Casimir bounds for V₁₁ as an 11-site fragment of the square lattice

Sites 1, 5, 6, 8, 9 are V⁴⁺ (s = 1/2); sites 2, 3, 4, 7, 10, 11 are V³⁺ (s = 1). H = Σ J Sᵢ·Sⱼ over 12 bonds (model values, cm⁻¹):
J = 60 on 2–5, 4–5, 7–8, 8–10
J = 20 on 1–2, 1–4, 5–6, 6–8, 7–9, 9–10
J = 10 on 2–3, 10–11
Bound E₀, the lowest of its 23,328 energies, by splitting H into solvable pieces.

Bounds are rounded outwards (lower ones down, upper ones up). Gaps, the slack and its shares come from the printed numbers.

If H is a sum of pieces, E₀ is at least the sum of their lowest eigenvalues. S(A) sums the spins on the sites A, so S(A)² = Σ s(s+1) + 2Σ Sᵢ·Sⱼ. Two such spins of sizes a and b, coupled to c (written a ⊗ b → c), have S(A)·S(B) = [c(c+1) − a(a+1) − b(b+1)]/2. Images are under (1 9)(2 10)(3 11)(4 7)(5 8).

Minimizing each bond, E₀ ≥ −4×20×(1/2)×(1 + 1) − 2×10×1×(1 + 1) − 4×60×(1/2)×(1 + 1) − 2×20×(1/2)×(1/2 + 1) = −390. That would need S₂·S(1,3,5) = −2×1 − 2 = −4, below its minimum −3.

A star is a site with some of its neighbours. A linear program shares the couplings among stars:
  20 S₅·S(2,4,6) ≥ −20×(1/2)×(5/2 + 1) = −35; likewise S₈·S(6,7,10)
  20 S₁·S(2,4) ≥ −20×(1/2)×(2 + 1) = −30; likewise S₉·S(7,10)
  40 S₅·S(2,4) ≥ −40×(1/2)×(2 + 1) = −60; likewise S₈·S(7,10)
  10 S₂·S₃ ≥ −10×1×(1 + 1) = −20; likewise S₁₀·S₁₁
Pairs in several pieces get their full J: 40 + 20 = 60 on 2–5, 4–5 (and pairs equivalent by symmetry). So E₀ ≥ −2×35 − 2×30 − 2×60 − 2×20 = −290. Bicliques such as S(1,5)·S(2,4) gain nothing.

Any state's mean energy bounds E₀ from above. A collinear state with 2, 4, 6, 7, 10 down satisfies every bond and gives −4×30 − 6×10 − 2×5 = −190. In a coupled state Sᵢ acts as gᵢS(A) (projection theorem), with g = 1 at first. Joining A to B adds the energy K times the product S(A)·S(B), where K = Σ J gᵢgⱼ over the bonds between them:
  Align S(1,3,5) to 2: g = 1/4 for s = 1/2 and 1/2 for s = 1.
  Align S(2,4) to 2: g = 1/2.
  Align S(7,10) to 2: g = 1/2.
  Align S(8,9,11) to 2: g = 1/4 for s = 1/2 and 1/2 for s = 1.
  S(7,10) with S(8,9,11), 2 ⊗ 2 → 0: product (0 − 6 − 6)/2 = −6, K = 2×60×(1/4)×(1/2) + 2×20×(1/4)×(1/2) + 10×(1/2)×(1/2) = 22.5, energy −135.
  S(1,3,5) with S(2,4), 2 ⊗ 2 → 0: product (0 − 6 − 6)/2 = −6, K = 2×20×(1/4)×(1/2) + 10×(1/2)×(1/2) + 2×60×(1/4)×(1/2) = 22.5, energy −135.
So E₀ ≤ −2×135 = −270, with S = 1/2 carried by S₆.

method | certified E₀ | relative gap to −275.00
12 bonds | ≥ −390.00 | 42%
+ 21 stars | ≥ −290.00 | 5.5%
+ 2 bicliques | ≥ −290.00 | 5.5%
+ mixtures of S(A)², S(B)², S(A)·S(B) on pairs, ≤ 6 connected sites, stars or bicliques (0.2 s) | ≥ −290.00 | 5.5%
SDP, ⟨O†O⟩ ≥ 0 for O linear in the spins (30 moments, <0.1 s) | ≥ −461.92 | 68%
SDP, O quadratic (684 moments, 0.7 s) | ≥ −275.41 | 0.15%
collinear | ≤ −190.00 | 31%
coupled | ≤ −270.00 | 1.8%
diagonalization (blocks ≤ 980, 0.8 s) | −275.01 to −275.00 | 0

Uncertified ⟨Sᵢ·Sⱼ⟩, averaged over images, in the ground state (coupled state in brackets): −0.682 (−0.750) on 1–2, −0.803 (−0.750) on 1–4, −1.546 (−1.500) on 2–3, −0.711 (−0.750) on 2–5, −0.772 (−0.750) on 4–5, −0.170 (0.000) on 5–6. The last split's slack, −275 + 290 = 15, divides among its pieces by how far their means in that state (from unrounded correlations) exceed their minima:
piece | mean | minimum | share with images
10 S₂·S₃ | −15.46 | −20 | 61%
20 S₅·S(2,4,6) | −33.04 | −35 | 26%
40 S₅·S(2,4) | −59.29 | −60 | 9%
20 S₁·S(2,4) | −29.71 | −30 | 4%

Diagonalization finds S = 1/2 for the ground state. It puts other total spins, led by 3/2, above −269.24, so at least 5.76 cm⁻¹ higher.